Three-index conditions on a few orbitals: H₂SiCHCHSiH₂, (10e, 10o)

The model geometry is planar C2h, with these bond lengths in Å: Si1–C1, Si2–C2 1.77; C1–C2 1.42; Si1–H1, Si2–H6 1.45; Si1–H2, Si2–H5 1.45; C1–H3, C2–H4 1.08. Angles: C2–C1–Si1 126°, H3–C1–Si1 118°, H1–Si1–C1 122°, H2–Si1–C1 124°. Dihedrals: Si2–C2–C1–Si1 180°, C2–C1–Si1–H1 180°. H is the Coulomb Hamiltonian of 10 electrons in the 10 natural orbitals of a ¹Ag CASSCF/def2-SVP solution, with 18 inner orbitals (8 ag, 1 bg, 1 au, 8 bu) kept full. This finite model is defined by its integrals in double precision, and its lower bounds say nothing about the continuum.

Orbitals (C2h labels; main atomic weights):
1 (ag): σ(C1–C2); C 2p 55%, C 2s 37%
2 (bu): σ(Si–C); C 2p 45%, Si 3p 25%
3 (ag): σ(Si–C, C–C); C 2p 55%, Si 3p 25%
4 (au): π(Si–C, C–C); C 2p 77%, Si 3p 23%
5 (bg): π(Si–C); Si 3p 71%, C 2p 28%
6 (au): π*(Si–C); Si 3p 77%, C 2p 23%
7 (bg): π*(Si–C, C–C); C 2p 71%, Si 3p 28%
8 (bu): σ*(Si–C, C–C); C 2s 29%, Si 3s 28%, Si 3p 23%
9 (ag): σ*(Si–C); Si 3s 28%, C 2p 27%, Si 3p 21%
10 (bu): σ*(C1–C2); C 2p 69%, C 2s 20%

The determinant Φ with occupations |2222200000⟩ lies at −656.7197 hartree. E is H's lowest singlet eigenvalue, in millihartree (mEh) from there, and −E will be called the correlation energy. On which orbitals must T1 and T2′ be imposed to mend the DQG lower bound?

Energy bounds are rounded outwards (lower ones down, upper ones up). The gaps and percentages that follow come from the printed numbers.

⟨H⟩ is linear in the one- and two-electron density matrices (the moments), so its minimum under conditions that every state obeys is a lower bound, here certified in interval arithmetic. The minimizing moments are called the optimum. With annihilators a, occupations n = a†a and their total N, ⟨B†B⟩ ≥ 0 for any linear combination B of monomials aa (D), a†a† (Q) or a†a (G). For aaa (T1) or a†aa (T2), the three-electron terms cancel in ⟨B†B + BB†⟩ ≥ 0. T2′ is ⟨B†B + CC†⟩ ≥ 0, where C is of type a†aa and B adds single annihilators to it. The moments are spin-invariant, and obey the sum rules ⟨X(N − 10)⟩ = ⟨XS_z⟩ = 0 for X = 1 or a†a.

Full CI (4,936 ¹Ag functions) gives a state Ψ with the leading weights |2222200000⟩ 0.853, |2222020000⟩ 0.053, |2221111000⟩ 0.029, |2220202000⟩ 0.0071, |2112200110⟩ 0.0040, |2212110100⟩ 0.0034 and occupations 1.982, 1.975, 1.971, 1.929, 1.836, 0.163, 0.071, 0.028, 0.027, 0.018. Ψ proves E ≤ −132.599 and is numerically exact, so a lower bound's gap to that is its own slack. DQG gives E ≥ −156.3 in 0.3 s, a gap of 23.701 mEh, or 18% of the correlation energy.

Restricted to k orbitals, T1 and T2′ are matrices with one row for each operator, or k(2k² − k + 1) spin-adapted rows. The DQG optimum, with (uncertified) occupations 1.976, 1.969, 1.965, 1.917, 1.802, 0.200, 0.080, 0.033, 0.032, 0.024, violates them by over 10⁻⁵ on 0 of the 45 pairs, 31 of the 120 triples and 158 of the 210 quadruples of orbitals. An eigenvalue is the least value of a condition's mean square over B with coefficients of norm 1. Each line below adds the conditions on one of the most violated sets to DQG, or on all sets of a size at once, as separate matrices.
orbitals | rows | lowest eigenvalue | E ≥ | DQG gap closed
{5,6,8} | 48 | −0.0033 | −156.3 | 0%
{4,5,7} | 48 | −0.0027 | −156.3 | 0%
{4,5,6} | 48 | −0.0023 | −156.3 | 0%
{4,5,6,7} | 116 | −0.0075 | −155.8 | 2.1%
{3,5,6,8} | 116 | −0.0069 | −156.2 | 0.4%
{2,5,7,8} | 116 | −0.0063 | −156.2 | 0.4%
{5,6,8,9} | 116 | −0.0059 | −156.2 | 0.4%
all pairs | 630 | – | −156.3 | 0%
all triples | 5760 | – | −156.2 | 0.4%

Now grow the best of those quadruples, 4 [π(Si–C, C–C)], 5 [π(Si–C)], 6 [π*(Si–C)] and 7 [π*(Si–C, C–C)], by adding each time the orbital that exposes the lowest eigenvalue. The DQG optimum violates T1 on the set. Take B₁ = a₆↑a₅↑a₄↓ and B₂ = a₇↑a₄↓a₄↑ (braces are anticommutators).
rounded mean of | Ψ | DQG
{B₁†, B₁} = n₄↓n₅↑n₆↑ + (1−n₄↓)(1−n₅↑)(1−n₆↑) = 1 − n₄↓ − n₅↑ − n₆↑ + n₄↓n₅↑ + n₄↓n₆↑ + n₅↑n₆↑ | 0.0242 | 0.0220
{B₂†, B₂} = n₄↑n₄↓n₇↑ + (1−n₄↑)(1−n₄↓)(1−n₇↑) | 0.0088 | 0.0008
{B₁†, B₂} = −[n₄↓ + (1−n₄↓)]a†₅↑a†₆↑a₇↑a₄↑ = −a†₅↑a†₆↑a₇↑a₄↑ | −0.0122 | −0.0103
In the last column the cross term's size exceeds the Cauchy–Schwarz limit √(0.0220×0.0008) = 0.0042. For B = B₁ + 2B₂, ⟨B†B + BB†⟩ = 0.0220 + 4×0.0008 − 4×0.0103 = −0.0160, against 0.0106 in Ψ.
The DQG optimum violates T2′ on the set. Take B₁ = a†₅↓a₇↑a₅↑ and B₂ = a†₄↓a₆↑a₅↑.
rounded mean of | Ψ | DQG
{B₁†, B₁} = n₅↑(1−n₅↓)n₇↑ + (1−n₅↑)n₅↓(1−n₇↑) = n₅↓ − n₅↑n₅↓ + n₅↑n₇↑ − n₅↓n₇↑ | 0.0111 | 0.0027
{B₂†, B₂} = (1−n₄↓)n₅↑n₆↑ + n₄↓(1−n₅↑)(1−n₆↑) | 0.0101 | 0.0018
{B₁†, B₂} = −[n₅↑ + (1−n₅↑)]a†₄↓a†₇↑a₆↑a₅↓ = −a†₄↓a†₇↑a₆↑a₅↓ | −0.0058 | −0.0045
In the last column the cross term's size exceeds the Cauchy–Schwarz limit √(0.0027×0.0018) = 0.0022. For B = B₁ + B₂, ⟨B†B + BB†⟩ = 0.0027 + 0.0018 − 2×0.0045 = −0.0045, against 0.0096 in Ψ. With 116 rows on {4,5,6,7} (0.4 s), E ≥ −155.8: 2.1% of the DQG gap is closed.

Adding orbital 1, 2, 3, 8, 9 or 10 would expose an eigenvalue of −0.0015, −0.0035, −0.0037, −0.0053, −0.0013 or −0.0032, so 8 [σ*(Si–C, C–C)] is next. The previous optimum violates T1 on the enlarged set. Take B₁ = a₈↓a₇↑a₄↑, B₂ = a₈↓a₆↑a₅↑, B₃ = a₈↑a₆↓a₅↑ and B₄ = a₈↑a₆↑a₅↓, with {B₁†, B₃} = {B₁†, B₄} = 0.
rounded mean of | Ψ | optimum
{B₁†, B₁} = n₄↑n₇↑n₈↓ + (1−n₄↑)(1−n₇↑)(1−n₈↓) = 1 − n₄↑ − n₇↑ − n₈↓ + n₄↑n₇↑ + n₄↑n₈↓ + n₇↑n₈↓ | 0.0172 | 0.0155
{B₂†, B₂} = n₅↑n₆↑n₈↓ + (1−n₅↑)(1−n₆↑)(1−n₈↓) | 0.0177 | 0.0129
{B₃†, B₃} = n₅↑n₆↓n₈↑ + (1−n₅↑)(1−n₆↓)(1−n₈↑) | 0.0146 | 0.0123
{B₄†, B₄} = n₅↓n₆↑n₈↑ + (1−n₅↓)(1−n₆↑)(1−n₈↑) | 0.0113 | 0.0038
{B₁†, B₂} = [n₈↓ + (1−n₈↓)]a†₄↑a†₇↑a₆↑a₅↑ = a†₄↑a†₇↑a₆↑a₅↑ | 0.0122 | 0.0088
{B₂†, B₃} = [n₅↑ + (1−n₅↑)]a†₆↑a†₈↓a₈↑a₆↓ = a†₆↑a†₈↓a₈↑a₆↓ | −0.0024 | −0.0050
{B₂†, B₄} = [n₆↑ + (1−n₆↑)]a†₅↑a†₈↓a₈↑a₅↓ = a†₅↑a†₈↓a₈↑a₅↓ | 0.0009 | 0.0035
{B₃†, B₄} = [n₈↑ + (1−n₈↑)]a†₅↑a†₆↓a₆↑a₅↓ = a†₅↑a†₆↓a₆↑a₅↓ | 0.0039 | 0.0041
For B = B₁ − 2B₂ − 2B₃ + 3B₄, the last column gives ⟨B†B + BB†⟩ = 0.0155 + 4×0.0129 + 4×0.0123 + 9×0.0038 − 4×0.0088 − 8×0.0050 − 12×0.0035 − 12×0.0041 = −0.0159, against 0.1225 in Ψ.
The previous optimum violates T2′ on the enlarged set. Take B₁ = a†₆↓a₇↑a₆↑, B₂ = a†₈↓a₈↑a₇↑ and B₃ = a†₅↓a₇↑a₅↑.
rounded mean of | Ψ | optimum
{B₁†, B₁} = n₆↑(1−n₆↓)n₇↑ + (1−n₆↑)n₆↓(1−n₇↑) = n₆↓ − n₆↑n₆↓ + n₆↑n₇↑ − n₆↓n₇↑ | 0.0100 | 0.0107
{B₂†, B₂} = n₇↑n₈↑(1−n₈↓) + (1−n₇↑)(1−n₈↑)n₈↓ | 0.0086 | 0.0068
{B₃†, B₃} = n₅↑(1−n₅↓)n₇↑ + (1−n₅↑)n₅↓(1−n₇↑) | 0.0111 | 0.0051
{B₁†, B₂} = −[n₇↑ + (1−n₇↑)]a†₆↑a†₈↓a₈↑a₆↓ = −a†₆↑a†₈↓a₈↑a₆↓ | 0.0024 | 0.0050
{B₁†, B₃} = [n₇↑ + (1−n₇↑)]a†₅↓a†₆↑a₆↓a₅↑ = a†₅↓a†₆↑a₆↓a₅↑ | 0.0039 | 0.0041
{B₂†, B₃} = −[n₇↑ + (1−n₇↑)]a†₅↓a†₈↑a₈↓a₅↑ = −a†₅↓a†₈↑a₈↓a₅↑ | −0.0009 | −0.0035
For B = B₁ − B₂ − B₃, the last column gives ⟨B†B + BB†⟩ = 0.0107 + 0.0068 + 0.0051 − 2×0.0050 − 2×0.0041 − 2×0.0035 = −0.0026, against 0.0153 in Ψ. With 230 rows on {4,5,6,7,8} (0.4 s), E ≥ −155.6: 3.0% of the DQG gap is closed.

Adding orbital 1, 2, 3, 9 or 10 would expose an eigenvalue of −0.0032, −0.0056, −0.0074, −0.0068 or −0.0034, so 3 [σ(Si–C, C–C)] is next. The previous optimum violates T1 on the enlarged set. Take B₁ = a₇↑a₅↓a₅↑, B₂ = a₇↑a₆↓a₄↑, B₃ = a₈↑a₆↑a₃↓ and B₄ = a₆↓a₆↑a₅↑, with {B₁†, B₃} = {B₂†, B₃} = 0.
rounded mean of | Ψ | optimum
{B₁†, B₁} = n₅↑n₅↓n₇↑ + (1−n₅↑)(1−n₅↓)(1−n₇↑) = 1 − n₅↑ − n₅↓ − n₇↑ + n₅↑n₅↓ + n₅↑n₇↑ + n₅↓n₇↑ | 0.06835 | 0.08563
{B₂†, B₂} = n₄↑n₆↓n₇↑ + (1−n₄↑)(1−n₆↓)(1−n₇↑) | 0.02392 | 0.02330
{B₃†, B₃} = n₃↓n₆↑n₈↑ + (1−n₃↓)(1−n₆↑)(1−n₈↑) | 0.00909 | 0.00798
{B₄†, B₄} = n₅↑n₆↑n₆↓ + (1−n₅↑)(1−n₆↑)(1−n₆↓) | 0.00878 | 0.00447
{B₁†, B₂} = [n₇↑ + (1−n₇↑)]a†₅↑a†₅↓a₆↓a₄↑ = a†₅↑a†₅↓a₆↓a₄↑ | 0.00021 | 0.00246
{B₁†, B₄} = [n₅↑ + (1−n₅↑)]a†₅↓a†₇↑a₆↓a₆↑ = a†₅↓a†₇↑a₆↓a₆↑ | 0.00005 | 0.00488
{B₂†, B₄} = −[n₆↓ + (1−n₆↓)]a†₄↑a†₇↑a₆↑a₅↑ = −a†₄↑a†₇↑a₆↑a₅↑ | −0.01219 | −0.00889
{B₃†, B₄} = [n₆↑ + (1−n₆↑)]a†₃↓a†₈↑a₆↓a₅↑ = a†₃↓a†₈↑a₆↓a₅↑ | −0.00054 | −0.00249
For B = B₁ − 5B₂ − 4B₃ − 13B₄, the last column gives ⟨B†B + BB†⟩ = 0.08563 + 25×0.02330 + 16×0.00798 + 169×0.00447 − 10×0.00246 − 26×0.00488 − 130×0.00889 − 104×0.00249 = −0.01490, against 0.65135 in Ψ. With 402 rows on {3,4,5,6,7,8} (0.5 s), E ≥ −155.0: 5.5% of the DQG gap is closed.

Adding orbital 1, 2, 9 or 10 would expose an eigenvalue of −0.0049, −0.0085, −0.0076 or −0.0054, so 2 [σ(Si–C)] is next. With 644 rows on {2,3,4,5,6,7,8} (1 s), E ≥ −153.4: 12% of the DQG gap is closed.

Adding orbital 1, 9 or 10 would expose an eigenvalue of −0.0075, −0.012 or −0.0075, so 9 [σ*(Si–C)] is next. With 968 rows on {2,3,4,5,6,7,8,9} (2.1 s), E ≥ −149.31: 29% of the DQG gap is closed.

Adding orbital 1 or 10 would expose an eigenvalue of −0.010 or −0.0086, so 1 [σ(C1–C2)] is next. With 1,386 rows on {1,2,3,4,5,6,7,8,9} (4.8 s), E ≥ −143.29: 55% of the DQG gap is closed.

Orbital 10 [σ*(C1–C2)] comes last. With 1,910 rows on {1,2,3,4,5,6,7,8,9,10} (9.5 s), E ≥ −133.656: 96% of the DQG gap is closed, and 1.057 mEh (0.80% of the correlation energy) is left.

So 9 of the 10 orbitals, with 73% of the rows, bring 57% of what all 10 gain.